Ground-state phase diagram of the 4-state Potts model on the centred rectangular lattice

The infinite centred rectangular lattice consists of the integer points (x, y) with x + y even, with metric R² = x² + 2y². Each site has one of 4 colours s, and H = Σ J δ(sᵢ, sⱼ), counting each pair once, with couplings labelled by symmetry class.

class | R² | example | pairs per site
1 | 3 | (0,0) to (1,1) | 2
3 | 8 | (0,0) to (0,2) | 1
5 | 12 | (0,0) to (2,2) | 2

Bound the ground-state energy per site, E₀, for all real J₁, J₃ and J₅.

With spatial averages P = ⟨δ(sᵢ, sⱼ)⟩, the energy per site is E = 2J₁P₁ + J₃P₃ + 2J₅P₅. An inequality that holds in every state of a small cluster can be averaged over all the cluster's symmetry images. That makes it a linear constraint on these moments in any configuration, periodic or not. Below, a, b, c, … are the values on a cluster's sites, in order, and brackets give the classes of their pairs.

On the straight row a (0,0), b (1,1), c (2,2) [ab, bc in class 1; ac in 5], weights 1, −1, 1 give ⟨Σ N²⟩ = 3 − 4P₁ + 2P₅ ≥ 1, or L₁ = 1 − 2P₁ + P₅ ≥ 0. Here N is the total weight of the sites of one colour, and 4 integers with a given sum have the least Σ N² when as equal as possible.
On the triangle a (0,0), b (1,1), c (0,2) [ab, bc in 1; ac in 3], weights 1, −1, 1 give ⟨Σ N²⟩ = 3 − 4P₁ + 2P₃ ≥ 1, or L₂ = 1 − 2P₁ + P₃ ≥ 0.

These, with the obvious P₁ ≥ 0, P₃ ≥ 0, 1 − P₃ ≥ 0, P₅ ≥ 0 and 1 − P₅ ≥ 0, enclose a polytope with 8 vertices. As E is linear, its least value at a vertex bounds E₀ from below.

vertex | k with Lₖ = 0 | P₁ | P₃ | P₅ | E
I | 1, 2 | 1 | 1 | 1 | 2J₁ + J₃ + 2J₅
II | 2 | 1/2 | 0 | 1 | J₁ + 2J₅
III | – | 0 | 1 | 1 | J₃ + 2J₅
IV | – | 0 | 1 | 0 | J₃
V | – | 0 | 0 | 0 | 0
VI | 1 | 1/2 | 1 | 0 | J₁ + J₃
VII | 1, 2 | 1/2 | 0 | 0 | J₁
VIII | – | 0 | 0 | 1 | 2J₅

Periodic structures realize these:
I: colour 1 everywhere.
II: colour 1 where x − y ≡ 0 mod 4; otherwise colour 2 (2-site cell).
III: colour 1 where x ≡ 0 mod 2; otherwise colour 2 (2-site cell).
IV: colour 1 where x ≡ 0 mod 3; colour 2 for 1; otherwise colour 3 (3-site cell).
V: colour 1 where y ≡ 0 mod 3; colour 2 for 2; otherwise colour 3 (3-site cell).
VI: colour 1 where x ≡ 0, 1 mod 4; otherwise colour 2 (4-site cell).
VII: colour 1 where y ≡ 0, 1 mod 4; otherwise colour 2 (4-site cell).
VIII: colour 1 at (0,0); colour 2 at (0,2); colour 3 at (1,3); otherwise colour 4, with periods (2,2), (2,−2) (4-site cell).

As all 8 are realized, the bound is always exact. A realized vertex is a ground state wherever no adjacent vertex (in brackets) is lower, for example:
II: J₁ + J₃ ≥ 0 (I), J₅ ≤ 0 (VII), J₁ ≤ 0 (VIII).
III: J₁ ≥ 0 (I), J₅ ≤ 0 (IV), J₃ ≤ 0 (VIII).
IV: J₅ ≥ 0 (III), J₃ ≤ 0 (V), J₁ ≥ 0 (VI).
V: J₃ ≥ 0 (IV), J₁ ≥ 0 (VII), J₅ ≥ 0 (VIII).
VI: J₁ + 2J₅ ≥ 0 (I), J₁ ≤ 0 (IV), J₃ ≤ 0 (VII).
VII: J₁ + J₃ + 2J₅ ≥ 0 (I), J₅ ≥ 0 (II), J₁ ≤ 0 (V), J₃ ≥ 0 (VI).
VIII: J₁ ≥ 0 (II), J₃ ≥ 0 (III), J₅ ≤ 0 (V).

The last table starts from the box in which each moment has its own range, and admits the Lₖ by cluster size. It counts the region's vertices and those that a structure realizes. The searches whose results were kept took under 0.01 s, with candidate clusters and inequalities already listed.

inequalities | vertices | realized | relative volume
none | 8 | 5 | 1.50
up to 3 sites | 8 | 8 | 1.00